Gap of an XYZ ferromagnet at its factorizing field on the Lieb lattice

Spins ½ sit on the Lieb lattice (each corner site has 4 neighbours; each edge site has 2 neighbours). H sums a term h over the bonds: P + 2Q, where P projects on 2|↑↑⟩ − 3|↓↓⟩ and Q on the singlet. Bound the least nonzero level Δ in the limit of large tori.

All bounds are rounded outwards (lower ones down, upper ones up). The percentage width comes from the printed bounds.

In Pauli matrices, h = 3/4 − (19/26)XX′ − (7/26)YY′ − (1/4)ZZ′ − (5/52)(Z + Z′). The two uniform products of |↑⟩ ± (√6/3)|↓⟩ have zero energy, and overlap by 1/5 per site.

Upper bounds. Call one ground state's spin 0 and the orthogonal spin 1. Then h gives 01 the energy 19/13 and 11 the energy 1/13, with amplitude −7/13 for 01 ↔ 10 and −√6/13 for 01 ↔ 11. Waves of a few flips become orthogonal to both ground states on large tori. One flip spread evenly over all sites costs 8/3 × 12/13 = 32/13. The normalized uniform waves of one flip on corner sites, one flip on edge sites and two on bonds have the matrix [[76/13,−14√2/13,−2√6/13], [−14√2/13,38/13,−2√3/13], [−2√6/13,−2√3/13,77/13]], whose lowest level gives Δ ≤ 2.24. The best one-flip Bloch wave found gives Δ ≤ 2.28. Bloch waves of all configurations within 1, 2 moves of one flip (7, 23 per cell, 0.03 s) give 2.24, 2.23, and 98.1% of the best one's weight is on single flips. Allowing up to 5 moves gains nothing in the first 3 digits.

Lower bounds come from H² ≥ γH. In H², products of disjoint bonds are ≥ 0, and adjacent ones obey {h,h′} ≥ −c(h + h′), with c set by the worse parity sector of three spins:
on ↓↑↑, ↑↓↑, ↑↑↓, ↓↓↓: h + h′ = [[17,−13,0,−6], [−13,26,−13,0], [0,−13,17,−6], [−6,0,−6,18]]/13, {h,h′} = [[104,−221,205,−132], [−221,338,−221,156], [205,−221,104,−132], [−132,156,−132,162]]/169, c = 101/221
Also h ≤ h² ≤ 2h. So each bond is left with γ = 1 − 4 × 101/221 ≈ −0.83, which proves nothing.

Knabe's argument squares the star of bonds at each site, which counts each adjacent pair once and each h² twice. The star of 4 at corner sites has gap ≥ 1.139 (a root of 169x⁴ − 2470x³ + 11990x² − 21680x + 12504) and the star of 2 at edge sites has gap (28 − √238)/13 ≥ 0.967. Then each bond is left with γ = 1.139 + 0.967 − 2, and Δ ≥ 0.106.
The octagons of bonds have gap ≥ 1.633. Square each instead, with weight 1/2 so that no product is overcounted, correct the count of h², and pay c for the adjacent pairs left over. Then each bond is left with γ = 1 × 1.633 − 2 × 101/221, and Δ ≥ 0.718.

A semidefinite program instead splits H² − γH, sharing out its nearby products and each P and Q among clusters so that every cluster's operator is ≥ 0:
clusters added | shapes so far | unknown weights | Δ ≥ | seconds
three connected sites | 2 | 4 | fails (≈ −0.063) | 0.02
a site with its neighbours and all their mutual bonds | 3 | 7 | 0.909 | 0.04
loops of 8 sites | 4 | 15 | 1.67 | 0.5
all connected sets of 4 | 6 | 27 | 1.67 | 0.5
all connected sets of 5 | 11 | 69 | 1.96 | 0.6
Without the products of disjoint bonds, the last row would give 0.918.

So 1.96 ≤ Δ ≤ 2.23, a width of 12% of the upper bound.